Weighted clusters for the spin-1/2 Heisenberg model in a field on the hyperhoneycomb lattice, J = (1, 1), h = 1.5

Spins 1/2 sit on the infinite hyperhoneycomb lattice (the three-coordinated net (10,3)-b). Its 3D cell has four sites (A1 to A4), and A2(0,1,0) is A2 shifted by (0,1,0) cells. Each cell's six bonds form two symmetry classes:
class 1, J₁ = 1: A1–A4, A2–A3 (making dimers)
class 2, J₂ = 1: A1–A2, A1–A2(0,1,0), A3–A4(0,0,−1), A3–A4(1,0,−1) (making chains)
H = Σ J Sᵢ·Sⱼ − h Σ Sᶻᵢ counts each bond once, with h = 1.5 and ħ = 1. Bound the ground-state energy per site, e.

Bounds are rounded outwards (lower ones down, upper ones up), and a tiny safety margin can shift even round values. Unless stated otherwise, gaps and percentages come from the printed numbers.

Let c₁, c₂ be the means of ⟨S·S⟩ over each class and m that of ⟨Sᶻ⟩ over the sites. Then e = 0.5 c₁ + c₂ − 1.5 m. Let each bond take the field 0.5 |J| from each end. One bond splits by its total Sᶻ, with levels −0.75, 0.25, −0.25, 0.75. Term by term, e ≥ −(3/2) × 0.75 = −1.1250.

Any state bounds e from above. These repeat a unit along the given cell vectors, perhaps with commuting or disjoint gates on top, so that interval arithmetic can evaluate them on the infinite lattice.
optimized unit | repeated by | e ≤
four unentangled spins | (1,0,0) (0,1,0) (0,0,1) | −0.5625 + 10⁻⁶
four spins with 6 commuting gates exp(−iθSᶻSᶻ), one a bond, in local axes | (1,0,0) (0,1,0) (0,0,1) | −0.6446
one 16-site cluster | (2,1,−2) (1,1,0) (1,−1,0) | −0.6289
one 16-site cluster joined by four 4-site gates | (2,1,−2) (1,1,0) (1,−1,0) | −0.6622

For Anderson's cluster bound, spread one cell's total couplings, 2 for c₁, 4 for c₂ and −6 for m, over the matching terms in a cluster, to make an operator W. Averaged over its symmetry copies, ⟨W⟩ = 4e in the ground state, so e ≥ λ/4 for its lowest eigenvalue λ. The weights can be tuned, and other terms added with weights that cancel over equivalent places, since neither changes that average. These are six of 39 clusters tried with tuned weights, each the best trade-off of bound and simplicity in its size range, except V, picked as a weaker contrast:
I, a class-2 bond with three of its four neighbours: A1, A2, A3, A4, A1(0,−1,0)
II, a class-2 bond with its four neighbours and one further site: A1, A2, A3, A4, A1(0,−1,0), A2(0,1,0), A3(0,1,0)
III, A1 with its three neighbours and four further sites: A1, A4, A2, A2(0,1,0), A3, A3(0,1,0), A1(0,1,0), A1(0,−1,0)
IV, a class-2 bond with its four neighbours and six further sites: A1, A2, A3, A4, A1(0,−1,0), A2(0,1,0), A3(0,1,0), A4(0,−1,0), A1(0,1,0), A3(0,0,1), A3(−1,0,1), A2(0,−1,0)
V, a decagon with two of its ten neighbours: A1, A2, A3, A4(0,0,−1), A3(−1,0,0), A2(−1,0,0), A1(−1,0,0), A4(−1,0,0), A3(−1,0,1), A4, A1(0,0,−1), A2(−1,0,1)
VI, a class-1 bond with its four neighbours and eight further sites: A1, A4, A2, A2(0,1,0), A3(0,0,1), A3(−1,0,1), A1(0,1,0), A1(0,−1,0), A4(1,0,0), A4(−1,0,0), A3, A2(0,0,1), A3(0,1,0), A2(−1,0,1)

The table has certified lower bounds on e, with the number of free weights in brackets. The gap is from a row's best bound to the best trial state's energy, relative to that energy's magnitude, 0.6622.
cluster | sites | bonds by class | equal weights | tuned weights | added pair terms | added three-site terms | gap | seconds
I | 5 | 2+2 | −0.9509 | −0.7484 (6) | −0.7303 (14) | −0.7283 (28) | 10% | 0.3
II | 7 | 3+3 | −0.9041 | −0.7223 (10) | −0.7067 (34) | −0.7049 (110) | 6.4% | 1
III | 8 | 3+4 | −0.9000 | −0.7126 (6) | −0.7046 (18) | −0.7035 (58) | 6.2% | 1
IV | 12 | 4+7 | −0.8585 | −0.7006 (18) | −0.6871 (94) | not run | 3.8% | 11
V | 12 | 6+6 | −0.8779 | −0.7364 (5) | −0.7158 (17) | −0.7121 (57) | 7.5% | 6
VI | 14 | 5+8 | −0.8847 | −0.6946 (5) | −0.6853 (17) | not run | 3.5% | 10
On VI, tuned weights close 85% of the gap from −0.8847 and added pair terms 4.2%. The 8 sites of III beat the 12 of V by 0.0086.

Number the sites of VI from 1 to 14. Each row's terms share its weight evenly.
for | terms | equal weight | mean in a ground state of that W | tuned weight
c₁ | 1–2 | 0.4 | 0.036 | 1.22
c₁ | 3–11, 4–13, 5–12, 6–14 | 1.6 | −0.359 | 0.78
c₂ | 1–3, 1–4, 2–5, 2–6 | 2 | −0.385 | 3.19
c₂ | 3–8, 4–7, 5–9, 6–10 | 2 | −0.461 | 0.81
m | 1, 2 | −6/7 | 0.318 | −2.99
m | 3, 4, 5, 6 | −12/7 | −0.224 | −2.37
m | 7, 8, 9, 10 | −12/7 | 0.380 | −0.33
m | 11, 12, 13, 14 | −12/7 | 0.434 | −0.31
Equal weights let m be −0.224 on site 3 but 0.434 on the equivalent site 11. Tuning gives these two terms the weights −0.59 and −0.078, and both means become 0.167 in a mixture of the tuned W's lowest states. For total Sᶻ = 0, 1, 2, 3, 4, W's lowest levels are −2.7265, −2.7595, −2.7786, −2.7780, −2.7264, and no other sector goes below the least of them. With these rounded weights, interval Cholesky factorization proves W ≥ −2.7787, so e ≥ −0.6947. The table's −0.6946 comes from a separate certificate, with the weights tuned to seven decimals.

That optimum still tells apart operators that the lattice makes equivalent. Added terms equalize the sets (a), (b) and (c) in turn, each the best of up to four tried, using five of the twelve further free weights.
set | added terms | mean just before its turn | weight
(a) | SˣSˣ + SʸSʸ on 1–5, 1–6, 2–3, 2–4 | 0.152 | −0.24
(a) | SˣSˣ + SʸSʸ on 1–11, 1–13, 2–12, 2–14 | 0.157 | −0.36
(a) | SˣSˣ + SʸSʸ on 7–13, 8–11, 9–12, 10–14 | 0.255 | 0.6
(b) | Sᶻ₁Sᶻ₅, Sᶻ₁Sᶻ₆, Sᶻ₂Sᶻ₃, Sᶻ₂Sᶻ₄ | 0.026 | −0.01
(b) | Sᶻ₁Sᶻ₁₁, Sᶻ₁Sᶻ₁₃, Sᶻ₂Sᶻ₁₂, Sᶻ₂Sᶻ₁₄ | 0.029 | −0.13
(b) | Sᶻ₇Sᶻ₁₃, Sᶻ₈Sᶻ₁₁, Sᶻ₉Sᶻ₁₂, Sᶻ₁₀Sᶻ₁₄ | 0.070 | 0.14
(c) | SˣSˣ + SʸSʸ on 1–9, 1–10, 2–7, 2–8 | −0.143 | 0.22
(c) | SˣSˣ + SʸSʸ on 3–13, 4–11, 5–14, 6–12 | −0.161 | −0.22
The eight earlier weights are now 1.08, 0.92, 3.04, 0.96, −2.74, −2.5, −0.41, −0.35. With this rounding, W ≥ −2.7420, so e ≥ −0.6855, a gain of 0.0092. With unrounded weights, the three steps bring 86%, 9% and 5% of the gain. The table's −0.6853 comes from a separate certificate, with all 17 free weights tuned to seven decimals.

The best lower bound is the table's entry for VI with added pair terms, whose certificate isn't printed. So −0.6853 ≤ e ≤ −0.6622, which is 0.0997 to 0.1228 below the unentangled state's −0.5625. Diagonalizing 16 sites with periods (2,0,0) (1,0,−1) (0,2,0) gives an uncertified −0.6801.
uncertified mean | optimum of cluster VI | best trial state | difference × coefficient in e
c₁ | −0.2846 | −0.2673 | 0.0087
c₂ | −0.2932 | −0.2659 | 0.0273
m | 0.1665 | 0.1752 | −0.0131
The last column adds up to 0.0229, which differs from cluster VI's gap of 0.0231 owing to rounding.

Retuning cluster IV, without added terms, at other values of h gives these bounds, beside its uncertified means:
h | e ≥ | c₁ | c₂ | m
0 | −0.5800 | −0.39 | −0.39 | 0.00
0.5 | −0.5927 | −0.38 | −0.38 | 0.05
1 | −0.6319 | −0.36 | −0.35 | 0.10
2 | −0.7993 | −0.21 | −0.21 | 0.24
2.5 | −0.9364 | −0.07 | −0.07 | 0.33
3.5 | −1.3751 | 0.25 | 0.25 | 0.50
Used as a trial state at another h, the original ground state has energy e + (−m)(h − 1.5), which can't be below that row's bound. Since e ≤ −0.6622, h = 2 gives m ≤ (−0.7993 + 0.6622)/(−0.5) ≤ 0.275 and h = 0.5 gives m ≥ (−0.5927 + 0.6622)/1 ≥ 0.069.